Free energy of the three-level solid-on-solid model on the square lattice

The infinite square lattice has a site at each integer (x,y). Bonds join sites that differ by (1,0) or (0,1). Each site has a height h = 0 to 2, with steps gᵢⱼ = |hᵢ − hⱼ|, and eᵢ is 1 at either wall (h = 0 or 2) and 0 between them. The Boltzmann weight has a factor (2/3)^gᵢⱼ for each bond and (4/3)^eᵢ for each site. Bound κ = lim Z^(1/N), where Z sums these weights on a rectangle of N sites with free boundaries. The free energy per site is −kT ln κ.

Bounds are rounded outwards (lower ones down, upper ones up), and the gaps between them come from the printed numbers.

Let λₙ and μₙ be the growth factors of Z per row on an open strip and on a cylinder, with rows of n sites. Building Z column by column instead uses a matrix S that is symmetric, because the weights are mirror symmetric. It is also positive semidefinite, by Schur's product theorem, since the matrix of weights along a bond of a row is. Rayleigh's principle for S, with half of a strip as trial vector, gives κ^(n−m) ≥ λₙ/λₘ for any m < n, and tr Sⁿ gives κⁿ ≤ μₙ (Calkin–Wilf).

Each growth factor is the top eigenvalue of a transfer matrix T. Rows equivalent under spatial symmetry or exchanging 0 with 2 form one class. Entry (i, j) sums the weights of all rows of class j that can follow one of class i.

Strip of 1, on 0, 1: 27T = [52 18; 48 27], so λ₁ = (79 + √4081)/54 ≈ 2.6460.
Strip of 2, on 00, 01, 02, 11: 6561T = [13968 11232 4608 2916; 11232 13608 4992 4374; 10368 11232 6208 2916; 10368 15552 4608 6561] maps (51, 54, 48, 59) to (1712124, 1805346, 1605324, 1976859), so 1805346/54 ≤ 6561λ₂ ≤ 1712124/51. Numerically, λ₂ ≈ 5.1047.
Cylinder of 2, joined both ways round, on 00, 01, 02, 11: 59049T = [125712 67392 18432 26244; 101088 81648 19968 39366; 93312 67392 24832 26244; 93312 93312 18432 59049] maps (37, 38, 33, 42) to (8922744, 9155196, 7935144, 10086714), so 10086714/42 ≤ 59049μ₂ ≤ 8922744/37. Numerically, μ₂ ≈ 4.0792.

Each eigenvalue lies between a Rayleigh quotient and the largest ratio (Tv)ᵢ/vᵢ of a positive vector (Collatz–Wielandt), and what follows uses those enclosures unrounded, or the exact values. The table takes the best m, and gives the least gap so far in ln κ over the estimated entropy, Δ ≈ 0.998 per site.
n | m | κ ≥ | κ ≤ | gap/Δ | time
2 | 1 | 1.9292 | 2.0197 | 4.6% | <0.01 s
3 | 2 | 1.9329 | 1.9515 | 0.96% | <0.01 s
4 | 3 | 1.9333 | 1.9383 | 0.26% | <0.01 s
5 | 4 | 1.9333 | 1.9349 | 0.083% | <0.01 s
6 | 5 | 1.93337 | 1.93388 | 0.026% | 0.01 s
7 | 6 | 1.93338 | 1.93356 | 0.0093% | 0.04 s
8 | 7 | 1.933380 | 1.933446 | 0.0034% | 0.1 s
9 | 8 | 1.933380 | 1.933406 | 0.0013% | 0.4 s
10 | 9 | 1.9333808 | 1.9333904 | 0.00050% | 1 s
11 | 10 | 1.9333808 | 1.9333846 | 0.00020% | 4 s
12 | 11 | 1.9333808 | 1.9333824 | 8.3×10⁻⁵% | 14 s

The trial vector may also weight the states 0, 1, 2 along each side of the strip: (10, 11, 10) lifts √(λ₃/λ₁) from 1.93106 to 1.93281, and (14, 15, 14) lifts √(λ₅/λ₃) from 1.9333462 to 1.9333743.

Altogether 0.65927018 ≤ ln κ ≤ 0.65927101. With all weights raised to the powers 1 ∓ 0.002, μ₁₂ gives κ ≤ 1.9346962 and κ ≤ 1.9320714. As ln κ is convex in that power, chords to κ ≥ 1.9333808 bound its slope, the mean log weight per site: −0.3401 ≤ ⟨ln w⟩ ≤ −0.3387. So the entropy has 0.9979 ≤ ln κ − ⟨ln w⟩ ≤ 0.9994.